Temple's inequality by Wick ordering in two dimensions

(a) A particle in two dimensions has H = −∇² + V with V = x⁴/10 + x²y² + y² (ħ²/2m = 1). E₀ is its lowest energy. Enclose E₀ from the mean and variance of H in a Gaussian.
(b) As in (a), with V = x⁴/10 + x²y² + 4x² + y².

Bounds are rounded outwards (lower ones down, upper ones up), and energy variances are rounded up. Gaps and percentages come from the rounded numbers as printed.

(a) The ground state is unchanged by every reversal of coordinates that keeps V; let E₁ be the next such level. With V₀ = 4x²/9 + y²,
  V − V₀ = (1/10)(x² − 20/9)² + x²y² − 40/81
V₀'s first such excited state is the one that grows as x² times its Gaussian, at 2/3 + 1 + 4/3 + 4/3 = 13/3, so E₁ ≥ 13/3 − 40/81 > 19/5 = ρ. If E₁ ≥ ρ, then (H − E₀)(H − ρ) ≥ 0, so a state of mean energy η < ρ and variance σ² gives Temple's bounds η − σ²/(ρ − η) ≤ E₀ ≤ η.

If a Gaussian φ² gives x the variance α, the Wick powers :x²: = x² − α, :x³: = x³ − 3αx and :x⁴: = x⁴ − 6αx² + 3α² are orthogonal, with ⟨(:xⁿ:)²⟩ = n!αⁿ. Mixed powers are their products. In them, the constant term of Hφ/φ is η and the rest gives σ².

Take φ = e^(−x²/2 − y²/2), with variances (1/2, 1/2). Then
  Hφ/φ = x⁴/10 + x²y² − x² + 2
    = (1/10):x⁴: + :x²y²: − (1/5):x²: + (1/2):y²: + 73/40
  σ² = (1/10)²(3/2) + (1/4) + (1/5)²(1/2) + (1/2)²(1/2) ≤ 0.41
with 61% of that from :x²y²:. So η = 73/40 and E₀ ≥ 73/40 − 0.41/(19/5 − 73/40) = 5111/3160 > 1.617.

Take φ = e^(−x²/2 − 2y²/3), with variances (1/2, 3/8). Then
  Hφ/φ = x⁴/10 + x²y² − x² − 7y²/9 + 7/3
    = (1/10):x⁴: + :x²y²: − (13/40):x²: − (5/18):y²: + 433/240
  σ² = (1/10)²(3/2) + (9/64) + (13/40)²(1/2) + (5/18)²(9/32) ≤ 0.231
with 61% of that from :x²y²:. So η = 433/240 and E₀ ≥ 433/240 − 0.231/(19/5 − 433/240) > 1.688.

So 1.688 ≤ E₀ ≤ 1.805, a gap of 6.6% of the zero-point energy. Numerically (uncertified) E₀ ≈ 1.7668. On the same scale the lower bounds 1.617 and 1.688 miss it by 8.5% and 4.5%, and the upper bounds 1.825 and 1.805 by 3.3% and 2.2%.

(b) With V₀ = 4x² + y²,
  V − V₀ = x⁴/10 + x²y²
V₀'s first such excited state is the one that grows as y² times its Gaussian, at 2 + 1 + 2 + 2 = 7, so E₁ ≥ 7 = ρ.

Take φ = e^(−x² − y²/2), with variances (1/4, 1/2). Then
  Hφ/φ = x⁴/10 + x²y² + 3
    = (1/10):x⁴: + :x²y²: + (13/20):x²: + (1/4):y²: + 503/160
  σ² = (1/10)²(3/32) + (1/16) + (13/20)²(1/8) + (1/4)²(1/2) ≤ 0.148
with 42% of that from :x²y²:. So η = 503/160 and E₀ ≥ 503/160 − 0.148/(7 − 503/160) > 3.1053.

Take φ = e^(−11x²/10 − 11y²/20), with variances (5/22, 5/11). Then
  Hφ/φ = x⁴/10 + x²y² − 21x²/25 − 21y²/100 + 33/10
    = (1/10):x⁴: + :x²y²: − (137/550):x²: + (19/1100):y²: + 15161/4840
  σ² = (1/10)²(1875/29282) + (625/14641) + (137/550)²(25/242) + (19/1100)²(50/121) ≤ 0.0499
with 86% of that from :x²y²:. So η = 15161/4840 and E₀ ≥ 15161/4840 − 0.0499/(7 − 15161/4840) > 3.1195.

So 3.1195 ≤ E₀ ≤ 3.1325, a gap of 0.42% of the zero-point energy. Numerically (uncertified) E₀ ≈ 3.12856. On the same scale the lower bounds 3.1053 and 3.1195 miss it by 0.74% and 0.29%, and the upper bounds 3.1438 and 3.1325 by 0.49% and 0.13%.